OH⁸⁺ at a bond length of 0.6: a two-sided bound from Temple's inequality, and the terms that raise the lower bound

An electron moves around two fixed nuclei on the z axis: A, of charge 8, at z = −0.3, and B, of charge 1, at z = 0.3. Its distances are a from A and b from B. E is the ground-state energy. In atomic units, without the constant Coulomb energy between A and B,
  H = −∇²/2 + V, with V = −8/a − 1/b.
The task is to bound E from both sides, without a basis set. Proved bounds are rounded outwards at each step, starting from unrounded values. The window and the final percentages come from the printed energies, and a number after “at most” is rounded up.

The configurations are |a − b| ≤ 0.6 ≤ a + b. Let c = (a² + b² − 0.36)/(2ab), the cosine of the angle between the directions to A and B. The lowest state is unique and has no nodes, so it is a function of a and b. With Δ = ∇²,
  |∇a|² = 1, |∇b|² = 1, ∇a·∇b = c, Δa = 2/a, Δb = 2/b.

Let E₁ be the next level among states of this form, or the start of their continuum if there is none. On these states (H − E)(H − E₁) ≥ 0, as no level lies between. For a trial state with mean ⟨H⟩ < E₁ and variance σ² = ⟨H²⟩ − ⟨H⟩², that gives
  ⟨H⟩ − σ²/(E₁ − ⟨H⟩) ≤ E ≤ ⟨H⟩ (Temple's inequality).
E₁ may be replaced by a proved lower bound that is still above ⟨H⟩, but not by a variational estimate, which is too high. So first bound E₁ from below.

Give the nuclei shares κ₁ and κ₂ of the kinetic energy, with κ₁ + κ₂ = 1. The two parts are hydrogen-like, with levels −32/(κ₁n²) and −1/(2κ₂n²) for n ≥ 1. At the best split, these add up to −(8/n₁ + 1/n₂)²/2. By Weyl's inequality, n₁ = n₂ = 1 bounds the lowest level, and n₁ = 2, n₂ = 1 the second. This proves E₁ ≥ −12.5.

That argument ignores how much the two nuclei's lowest orbitals overlap. The Birman–Schwinger principle uses it. Let T = (k² − ∇²)/2. The eigenvalues of T⁻¹(1/a) are 1/(kn) for n ≥ 1, and the largest belongs to the Sturmian exp(−ka). So in the inner product ⟨f|T|g⟩,
  kT⁻¹(8/a + 1/b) ≤ 9/2 + (8Π₁ + Π₂)/2,
where Π₁ and Π₂ project on the two nuclei's Sturmians. Their overlap is O = (1 + w) exp(−w), with w = 0.6k, so the second largest eigenvalue of 8Π₁ + Π₂ is Λ = 4.5 − √(12.25 + 8O²). At most one level lies below −k²/2 if 9/2 + Λ/2 ≤ k. Iterate, working from unrounded values and rounding k up:
  k | O | Λ | 9/2 + Λ/2
  5 | 0.1991 | 0.9550 | 4.9775
  4.98 | 0.2009 | 0.9542 | 4.9771
The condition holds at k = 4.98, which proves E₁ ≥ −12.5.

The better of these is E₁ ≥ −12.5. Now take ψ = P exp(−S). For any function g,
  H(g exp(−S)) = (Wg + ∇S·∇g − Δg/2) exp(−S), with W = V + ΔS/2 − |∇S|²/2.
The variance is the mean square of Hψ/ψ − ⟨H⟩, the deviation of the local energy. Each round shows how much of it lies in a few regions, but chooses its term by scanning a fixed list of 18 terms for P and 3 for S. A constant in a denominator is tried at two values, and the better is used. Terms are ranked by the lower bound that they give. The best term, one of the next four, the one with the lowest ⟨H⟩ and a few drawn at random are shortlisted and optimized more thoroughly, and the best of them is kept. A large variational calculation, which is no part of the proof, is done first to set the regions and the constants, to measure gains and to judge when to stop.
The tables below are only computed. Those of the shortlists use unrounded values, and leave out near-ties with the best. For each state that is kept, P is optimized again after S is rounded, and ⟨H⟩ and σ² are enclosed by quadrature with rigorous error bounds.

Start with S = 8a + 0.05b and P = 1. The local energy is
  W = −0.95/b − 32.00125 − 0.4c,
so its mean and variance follow from those of its terms, which are shown rounded:
  term | mean | covariances with the terms so far
  1/b | 1.67032 | 0.1628
  c | 0.20254 | −0.1642, 0.3091
Then ⟨H⟩ ≈ −33.669070 and σ² ≤ 0.0716. Temple's correction is at most 0.0716/21.1 ≤ 0.00340, which proves −33.67248 ≤ E ≤ −33.66907.

Round 1. Of four regions, which may overlap, those with the most variance are:
  region | probability | share of σ² | mean deviation there
  b < 0.3 | 1% | 56% | −2.1
  a > 0.4 | 5% | 57% | −0.13
  c < −0.7 | 8% | 30% | −0.09
With S = αa + βb, some shortlisted terms for P have these values of ∇S·∇g − Δg/2:
  g = 1/(0.1 + a): 1/(a(0.1 + a)²) − α/(0.1 + a)² − βc/(0.1 + a)² − 1/(0.1 + a)³
  g = a(a − b)²: 2a²/b − 9a − b²/a + 6b + 4ac − 2bc + 3αa² − 4αab + αb² − 2βa² + 2βab − 2αa²c + 2αabc + 3βa²c − 4βabc + βb²c
  g = 1/(0.3 + b)²: 2/(b(0.3 + b)³) − 2β/(0.3 + b)³ − 2αc/(0.3 + b)³ − 3/(0.3 + b)⁴
  g = (a − b)²: −2(a − b)/a + 2(a − b)/b + 2(c − 1) + 2α(1 − c)(a − b) + 2β(a − b)(c − 1)
With all the parameters optimized again for each shortlisted term:
  term | its coefficient | ⟨H⟩ | σ² | lower bound
  1/(0.1 + a) in P | no gain (meaning under about 1% of what is left to gain)
  a(a − b)² in P | −0.039 | −33.669126 | 0.0689 | −33.67238
  1/(0.3 + b)² in P | 0.018 | −33.669253 | 0.0522 | −33.67172
  (a − b)² in P | 0.080 | −33.670535 | 0.0233 | −33.67163
Keep (a − b)² in P. Rounded, S = 7.91a + 0.14b and P = 1 + 0.082(a − b)².
Then ⟨H⟩ ≈ −33.670589 and σ² ≤ 0.0223. Temple's correction is at most 0.0223/21.1 ≤ 0.00106, which proves −33.67165 ≤ E ≤ −33.67058.

Round 2. Of four regions, which may overlap, those with the most variance are:
  region | probability | share of σ² | mean deviation there
  b < 0.3 | 1% | 60% | −0.8
  a > 0.4 | 5% | 72% | 0.09
  c < −0.7 | 8% | 15% | 0.03
With S = αa + βb, some shortlisted terms for P have these values of ∇S·∇g − Δg/2:
  g = 1/(0.3 + b)³: 3/(b(0.3 + b)⁴) − 3β/(0.3 + b)⁴ − 3αc/(0.3 + b)⁴ − 6/(0.3 + b)⁵
  g = 1/(a + b): 1/(a(a + b)²) + 1/(b(a + b)²) − α(1 + c)/(a + b)² − β(1 + c)/(a + b)² − 2(1 + c)/(a + b)³
With all the parameters optimized again for each shortlisted term:
  term | its coefficient | ⟨H⟩ | σ² | lower bound
  a(a − b)² in P | 0.095 | −33.670688 | 0.0163 | −33.67146
  1/(0.3 + b)³ in P | 0.0029 | −33.670403 | 0.0210 | −33.67139
  1/(a + b) in P | −0.011 | −33.670788 | 0.0149 | −33.67149
Keep 1/(0.3 + b)³ in P, although 1/(a + b) in P gives a lower ⟨H⟩. Rounded, S = 7.94a + 0.09b and P = 1 + 0.055(a − b)² + 0.003/(0.3 + b)³.
Then ⟨H⟩ ≈ −33.670301 and σ² ≤ 0.0233. Temple's correction is at most 0.0233/21.1 ≤ 0.00111, which proves −33.67142 ≤ E ≤ −33.67030.

Round 3. Of four regions, which may overlap, those with the most variance are:
  region | probability | share of σ² | mean deviation there
  b < 0.3 | 1% | 35% | −0.8
  a > 0.4 | 5% | 56% | 0.07
  c < −0.7 | 8% | 4% | −0.01
With S = αa + βb, some shortlisted terms for P have these values of ∇S·∇g − Δg/2:
  g = b²: −3 + 2βb + 2αbc
  g = 1/(0.5 + a + b): 1/(a(0.5 + a + b)²) + 1/(b(0.5 + a + b)²) − α(1 + c)/(0.5 + a + b)² − β(1 + c)/(0.5 + a + b)² − 2(1 + c)/(0.5 + a + b)³
  g = 1/(1 + b)²: 2/(b(1 + b)³) − 2β/(1 + b)³ − 2αc/(1 + b)³ − 3/(1 + b)⁴
  g = (a + b)³: −3(a + b)²/a − 3(a + b)²/b − 6(1 + c)(a + b) + 3α(1 + c)(a + b)² + 3β(1 + c)(a + b)²
  g = a: −1/a + α + βc
With all the parameters optimized again for each shortlisted term:
  term | its coefficient | ⟨H⟩ | σ² | lower bound
  b² in P | −0.082 | −33.6708031 | 0.00991 | −33.671271
  1/(0.5 + a + b) in P | −0.060 | −33.6707723 | 0.00882 | −33.671189
  1/(1 + b)² in P | −0.15 | −33.6707240 | 0.0122 | −33.671302
  (a + b)³ in P | −0.012 | −33.6707296 | 0.0107 | −33.671236
  a(a − b)² in P | 0.056 | −33.6705275 | 0.0173 | −33.671346
  a in P | −0.31 | −33.6705732 | 0.0148 | −33.671273
Keep 1/(0.5 + a + b) in P, although b² in P gives a lower ⟨H⟩. Rounded, S = 7.98a + 0.14b and P = 1 + 0.056(a − b)² + 0.003/(0.3 + b)³ − 0.057/(0.5 + a + b).
Then ⟨H⟩ ≈ −33.6707446 and σ² ≤ 0.00946. Temple's correction is at most 0.00946/21.1 ≤ 4.49×10⁻⁴, which proves −33.671194 ≤ E ≤ −33.670744.

Round 4. Of four regions, which may overlap, those with the most variance are:
  region | probability | share of σ² | mean deviation there
  b < 0.3 | 1% | 73% | −0.7
  a > 0.4 | 5% | 86% | −0.10
  c < −0.7 | 8% | 5% | −0.002
With S = αa + βb, some shortlisted terms for P have these values of ∇S·∇g − Δg/2:
  g = b(a − b)²: −a²/b + 6a + 2b²/a − 9b − 2ac + 4bc + 2αab − 2αb² + βa² − 4βab + 3βb² + αa²c − 4αabc + 3αb²c + 2βabc − 2βb²c
With all the parameters optimized again for each shortlisted term:
  term | its coefficient | ⟨H⟩ | σ² | lower bound
  (a − b)³ in S | −0.049 | −33.6709504 | 0.00345 | −33.671113
  1/(a + b) in P | no gain
  (a − b)²/(a + b) in P | 0.0048 | −33.6707874 | 0.00840 | −33.671184
  1/(1 + b)² in P | −0.039 | −33.6708126 | 0.00787 | −33.671184
  (a − b)² in S | 0.17 | −33.6708752 | 0.00590 | −33.671154
  b(a − b)² in P | −0.055 | −33.6709045 | 0.00499 | −33.671140
Keep (a − b)³ in S. Rounded, S = 7.944a + 0.18b − 0.05(a − b)³ and P = 1 + 0.129(a − b)² + 0.002/(0.3 + b)³ − 0.056/(0.5 + a + b).
Then ⟨H⟩ ≈ −33.6709378 and σ² ≤ 0.00377. Temple's correction is at most 0.00377/21.1 ≤ 1.79×10⁻⁴, which proves −33.671117 ≤ E ≤ −33.670937.
The last table's best bound is within the search's tolerance of the large calculation's E, so stop here.

The window is 1.8×10⁻⁴ wide, at most 5.4×10⁻⁶ of the binding energy below the continuum at 0. The large variational calculation gives E ≈ −33.671026 and E₁ ≤ −10.1 (computed). So 51% of the window lies below E, and a better bound on E₁ could cut Temple's correction by at most 11%.